How small can Ag¹¹⁺ be?

Ag¹¹⁺ (krypton-like silver) has 36 electrons and a fixed nucleus, with H = Σᵢ(−½∇ᵢ² − 47/rᵢ) + W (continuum, nonrelativistic, atomic units), where W sums 1/rᵢⱼ over 630 pairs. What do bounds on energies prove about ⟨Σrᵢ⟩, ⟨Σrᵢ²⟩ and ⟨Σ1/rᵢ²⟩ in an exact ground state, of energy E?

Bounds are rounded outwards (lower ones down, upper ones up), as are the two percentages that pin ⟨Σ1/rᵢ²⟩. The gap and percentages come from the printed numbers.

The Hartree–Fock determinant [Ar] 3d¹⁰ 4s² 4p⁶ ¹S gives E ≤ −5161. So for an observable A and any number t, a lower bound L on H + tA gives, in the ground state, t⟨A⟩ ≥ L − E ≥ L + 5161. Smearing the 36 electrons to Gaussians of width s lowers their repulsion, and their difference from a screening charge (charges q shaped like exp(−r²/a²)) has a positive Coulomb energy. Dropping that square gives Onsager's inequality W ≥ Σᵢu(rᵢ) − D, with u(r) = maxₛ[Σq erf(r/√(a² + s²))/r − 1/(√(2π)s)] and D = ΣΣqq′/√(π(a² + a′²)). That leaves independent electrons, whose lowest levels we add up. At t = 0, (q, a) = (1.8, 0.032), (6.1, 0.095), (16.8, 0.27), (11.2, 0.71) gives D ≤ 1756.40 (the unrounded sum of self-energies near 40.4, 156, 417, 70.5 and cross terms near 124, 126, 32.0, 404, 108, 280). At a few radii, with one term for each Gaussian and the smeared electron's self-energy last, adding the terms as rounded:

r | best s | u(r) | screened charge 47 − ru
0.02 | 0.023 | 47 + 69 + 70 + 18 − 17 = 187 | 43.3
0.05 | 0.031 | 32.0 + 63.5 + 69.0 + 17.8 − 12.9 = 169.4 | 38.5
0.1 | 0.048 | 17.7 + 49.8 + 66.2 + 17.6 − 8.3 = 143.0 | 32.7
0.2 | 0.079 | 9.0 + 29.8 + 57.6 + 17.2 − 5.0 = 108.6 | 25.3
0.5 | 0.18 | 3.60 + 12.19 + 32.61 + 14.91 − 2.22 = 61.09 | 16.5
1 | 0.38 | 1.80 + 6.10 + 16.76 + 10.31 − 1.05 = 33.92 | 13.1
2 | 0.86 | 0.90 + 3.05 + 8.39 + 5.54 − 0.46 = 17.42 | 12.2

Lower bounds on the filled levels of −½∇² − 47/r + u are 1s² −924.67, 2s² −143.70, 2p⁶ −135.36, 3s² −34.42, 3p⁶ −30.89, 3d¹⁰ −24.20, 4s² −11.81, 4p⁶ −10.55, so E ≥ −3532.00 − 1756.40 ≥ −5289. That gap, 128 or 2.5% of the upper bound's size, gets divided by t, so t can't be small, while a large t distorts the atom.

The virial theorem puts the kinetic energy at T ≤ 5289. Hardy's inequality gives ⟨Σ1/rᵢ²⟩ ≤ 8T ≤ 42312. Filling oscillator shells, 2 × 1.5 + 6 × 2.5 + 12 × 3.5 + 16 × 4.5 = 132, gives ⟨Σrᵢ²⟩ ≥ 132²/2T ≥ 1.6. Filling hydrogenic ones gives ⟨Σ1/rᵢ⟩ ≤ 2√((2/2 + 8/8 + 18/18 + 8/32)T) ≤ 263, so ⟨Σrᵢ⟩ ≥ 36²/263 ≥ 4.9. Adding tA to the one-electron potential, and refitting the screening, gives, around the best t:

A | t | L | ⟨A⟩
Σ1/rᵢ² | −0.02 | −5535 | ≤ 18700
Σ1/rᵢ² | −0.05 | −6018 | ≤ 17140
Σ1/rᵢ² | −0.1 | −7622 | ≤ 24610
Σ1/rᵢ² | 0.03 | −4991 | ≥ 5666
Σ1/rᵢ² | 0.07 | −4680 | ≥ 6871
Σ1/rᵢ² | 0.15 | −4227 | ≥ 6226
Σrᵢ | 50 | −4672 | ≥ 9.7
Σrᵢ | 100 | −4140 | ≥ 10.2
Σrᵢ | 200 | −3229 | ≥ 9.6
Σrᵢ² | 30 | −5086 | ≥ 2.5
Σrᵢ² | 70 | −4881 | ≥ 4.0
Σrᵢ² | 150 | −4590 | ≥ 3.8

With the term 70r², (q, a) = (1.7, 0.031), (5.8, 0.091), (17.9, 0.26), (10.6, 0.45) gives D ≤ 2056.20 and, per electron, the lower bounds 1s² −911.19, 2s² −130.29, 2p⁶ −122.01, 3s² −16.85, 3p⁶ −13.65, 3d¹⁰ −7.94, 4s² 22.43, 4f⁶ 23.41, so H + tA ≥ −2824.70 − 2056.20 ≥ −4881. Hence ⟨Σrᵢ²⟩ ≥ (−4881 + 5161)/70 ≥ 4.0. Compared with t = 0, this filling has 6 more in 4f, with 6 fewer in 4p.

With the term 100r, (q, a) = (1.6, 0.03), (5.4, 0.086), (16.1, 0.23), (13, 0.39) gives D ≤ 2203.62 and, per electron, the lower bounds 1s² −899.44, 2s² −111.68, 2p⁶ −104.61, 3s² 10.62, 3p⁶ 13.22, 3d¹⁰ 17.54, 4s² 54.75, 4f⁶ 54.77, so H + tA ≥ −1935.82 − 2203.62 ≥ −4140. Hence ⟨Σrᵢ⟩ ≥ (−4140 + 5161)/100 ≥ 10.2.

The term −0.05/r² lowers the effective l of s states to √(¼ − 0.1) − ½ = −0.11. Then (q, a) = (1.7, 0.027), (6, 0.087), (16.6, 0.26), (11.6, 0.68) gives D ≤ 1813.34 and, per electron, the lower bounds 1s² −1211.31, 2s² −169.71, 2p⁶ −140.43, 3s² −39.09, 3p⁶ −31.58, 3d¹⁰ −24.20, 4s² −12.86, 4p⁶ −10.67, so H + tA ≥ −4204.02 − 1813.34 ≥ −6018. Hence ⟨Σ1/rᵢ²⟩ ≤ (−6018 + 5161)/(−0.05) ≤ 17140.

For comparison, per electron in the determinant's (not canonical) orbitals:

subshell | ⟨1/r²⟩ | ⟨r⟩ | ⟨r²⟩
1s | 4337 | 0.0324 | 0.00140
2s | 456 | 0.140 | 0.0231
2p | 152 | 0.120 | 0.0175
3s | 88.1 | 0.378 | 0.164
3p | 28.9 | 0.370 | 0.159
3d | 15.8 | 0.342 | 0.139
4s | 19.7 | 0.871 | 0.851
4p | 6.35 | 0.907 | 0.926
sum over all 36 | 11083 | 14.6 | 10.1

So ⟨Σ1/rᵢ²⟩, of which 1s supplies 78%, is pinned between 61% and 155% of the determinant's value. The bound on ⟨Σrᵢ⟩ reaches 70% (from T alone, 34%), and that on ⟨Σrᵢ²⟩, of which 4p supplies 55%, reaches 40% (from T alone, 16%). Neither gets an upper bound, since for t < 0 the energy is unbounded below.